Two fermions and an impurity in a one-dimensional trap

Two identical fermions A of mass 4 and an atom B of mass 1 move on a continuous line, each in a harmonic trap with ħ = ω = 1. Pairs repel by gδ(x − x′), with g(AB) = 0.5. E is the third level of even parity of the internal motion, without the centre of mass's ½.

Bounds are rounded outwards (lower ones down, upper ones up). Gaps come from the printed numbers.

In mass-scaled coordinates this is a plane oscillator, where a pair of reduced mass μ makes a δ line of strength γ = g√μ: 0.5√(4/5) = 0.44721 for AB. Each ordering fills a wedge of angle φ, with cos²φ = 2 × (4/5)/4² = 1/10 (71.565°) for AAB and cos²φ = (4/5) × (4/5)/1² = 16/25 (36.870°) for ABA. Free levels are 3, 5, 5, 7, 7, 7, 9, 9, …, and hard cores on all three pairs give 1 + 360°/71.565° in AAB, so 5 ≤ E ≤ 6.031.

In the free states with (3, 1) and (1, 3) quanta along and across AA, √π V = 2 × 0.44721 × [[0.2858, −0.1283], [−0.1283, 0.4658]] ≈ [[0.256, −0.115], [−0.115, 0.417]], with eigenvalues 0.196 and 0.477, so first order estimates 5 + 0.477/√π = 5.269.

Weinstein weakens each line by letting it act on only n Hermite modes. With G their free resolvent, each negative eigenvalue of 1/γ + G(ε) is a level lifted above ε. Take ε = 5.05 and the mode exp(−x²/2), which leaves 4.55 for the motion across. On one line G = Γ(−2.025)/2Γ(−1.525) = −4.1997. Between lines √π G = Σⱼ C(2j, j) 4⁻ʲ cos²ʲφ/(2j + 1 − ε):
AB and the other AB: −1/4.05 − (8/25)/2.05 − (96/625)/0.05 + (256/3125)/1.95 + 0.0459/3.95 + …, so the whole series gives G = −1.9256.
On the normalized difference of the AB modes, 1/γ + G = 2.2361 − 4.1997 + 1.9256 ≈ −0.038. Of three free levels under 5.05, two can stay, so E ≥ 5.05. At 5.1, 1.215 lifts zero of three, too few.

Rayleigh–Ritz with polynomials in each wedge's polar coordinates gives upper bounds. Gaps are relative to the shift from 5, about 0.231.
n | trial functions | lower | upper | gap | time
1 | hard cores | 5.05 | 6.04 | 429% | 40 ms
2 | hard cores | 5.17 | 6.04 | 377% | 50 ms
4 | 36 | 5.23095 | 5.23181 | 0.37% | 60 ms
8 | 78 | 5.2309560 | 5.2309576 | 0.00069% | 90 ms
16 | 170 | 5.23095603 | 5.23095604 | 4.3×10⁻⁶% | 0.19 s
So 5.23095603 ≤ E ≤ 5.23095604.

The same methods enclose the other low levels of this symmetry.
level | free | bounds (lower at n = 8) | all cores hard
lowest | 3 | [3.110273, 3.110274] | 1 + 180°/71.565° ≈ 3.515 in AAB
second | 5 | [5.093316, 5.093317] | 3 + 180°/71.565° ≈ 5.515 in AAB
fourth | 7 | [7.082502, 7.082504] | 5 + 180°/71.565° ≈ 7.515 in AAB
fifth | 7 | [7.172321, 7.172323] | 3 + 360°/71.565° ≈ 8.030 in AAB
sixth | 7 | [7.255698, 7.255700] | 1 + 540°/71.565° ≈ 8.546 in AAB

Scaling all couplings:
g(AB) | lower at n = 16 | upper
0.05 | 5.0264723 | 5.0264724
0.25 | 5.1246322 | 5.1246323
1 | 5.3970296 | 5.3970297
5 | 5.8262881 | 5.8262883